Contact wells on a network of wires

(a) A network has the vertices A, B, C, wires of lengths AB = 1 and BC = 1, and two infinite leads at A and one infinite lead at C. A continuous ψ on it has the energy ∫ψ′² − Σgᵢψ(i)², with g = (1, 1/2, 1) at the vertices. Enclose the lowest energy E₀.
(b) As in (a), with g = (3/2, 1/2, 1).
(c) As in (a), with g = (2, 1/2, 1).

Bounds are rounded outwards (lower ones down, upper ones up). Gaps and percentages come from the rounded numbers as printed.

(a) At fixed values v on the wells, the least ∫(ψ′² + κ²ψ²) is κv·Mv. A stretch of length L adds coth κL to M's diagonal at both ends and −1/sinh κL between them, and a half-line adds 1. So E₀ ≥ −κ² exactly when κM − diag g ≥ 0, and as no off-diagonal entry is positive it is enough that κ(Mv)ᵢ ≥ gᵢvᵢ for one positive v. Rational e^κ makes M rational.

κ = ln(5/2) gives (coth, 1/sinh) = (29/21, 20/21) for L = 1. With v = (1, 1, 1),
  (17/7) ln(5/2) ≥ 1, as (Mv)₁ = 71/21 − 20/21 = 17/7
  (6/7) ln(5/2) ≥ 1/2, as (Mv)₂ = −20/21 + 58/21 − 20/21 = 6/7
  (10/7) ln(5/2) ≥ 1, as (Mv)₃ = −20/21 + 50/21 = 10/7
so E₀ ≥ −ln²(5/2) > −0.840.

κ = ln 2 gives (coth, 1/sinh) = (5/3, 4/3) for L = 1. With v = (3, 5, 6),
  (13/3) ln 2 ≥ 3, as (Mv)₁ = 11 − 20/3 = 13/3
  (14/3) ln 2 ≥ 5/2, as (Mv)₂ = −4 + 50/3 − 8 = 14/3
  (28/3) ln 2 ≥ 6, as (Mv)₃ = −20/3 + 16 = 28/3
so E₀ ≥ −ln²2 > −0.481.

κ = ln(9/5) gives (coth, 1/sinh) = (53/28, 45/28) for L = 1. Then v = (1, 1, 1) has Mv = (16/7, 4/7, 9/7), and κv·Mv = (16/7 + 4/7 + 9/7) ln(9/5) < 1 + 1/2 + 1 = Σgv². So E₀ ≤ −ln²(9/5) < −0.345.

So −0.481 ≤ E₀ ≤ −0.345, a gap of 34% of |E₀|. Numerically (uncertified) E₀ ≈ −0.4050. On the same scale the lower bounds −0.840 and −0.481 miss it by 107% and 19%, and the upper by 15%.

(b) κ = ln(11/5) gives (coth, 1/sinh) = (73/48, 55/48) for L = 1. With v = (1, 1, 1),
  (19/8) ln(11/5) ≥ 3/2, as (Mv)₁ = 169/48 − 55/48 = 19/8
  (3/4) ln(11/5) ≥ 1/2, as (Mv)₂ = −55/48 + 73/24 − 55/48 = 3/4
  (11/8) ln(11/5) ≥ 1, as (Mv)₃ = −55/48 + 121/48 = 11/8
so E₀ ≥ −ln²(11/5) > −0.6217.

κ = ln 2 gives (coth, 1/sinh) = (5/3, 4/3) for L = 1. Then v = (4, 5, 5) has Mv = (8, 14/3, 20/3), and κv·Mv = (32 + 70/3 + 100/3) ln 2 < 24 + 25/2 + 25 = Σgv². So E₀ ≤ −ln²2 < −0.4804.

So −0.6217 ≤ E₀ ≤ −0.4804, a gap of 29% of |E₀|. Numerically (uncertified) E₀ ≈ −0.48475. On the same scale the lower bound misses it by 28%, and the upper by 0.90%.

(c) κ = ln(11/5) gives (coth, 1/sinh) = (73/48, 55/48) for L = 1. With v = (14, 12, 11),
  (853/24) ln(11/5) ≥ 28, as (Mv)₁ = 1183/24 − 55/4 = 853/24
  (377/48) ln(11/5) ≥ 6, as (Mv)₂ = −385/24 + 73/2 − 605/48 = 377/48
  (671/48) ln(11/5) ≥ 11, as (Mv)₃ = −55/4 + 1331/48 = 671/48
so E₀ ≥ −ln²(11/5) > −0.622.

κ = ln 2 gives (coth, 1/sinh) = (5/3, 4/3) for L = 1. Then v = (1, 1, 1) has Mv = (7/3, 2/3, 4/3), and κv·Mv = (7/3 + 2/3 + 4/3) ln 2 < 2 + 1/2 + 1 = Σgv². So E₀ ≤ −ln²2 < −0.480.

So −0.622 ≤ E₀ ≤ −0.480, a gap of 23% of |E₀|. Numerically (uncertified) E₀ ≈ −0.6169. On the same scale the lower bound misses it by 0.83%, and the upper by 22%.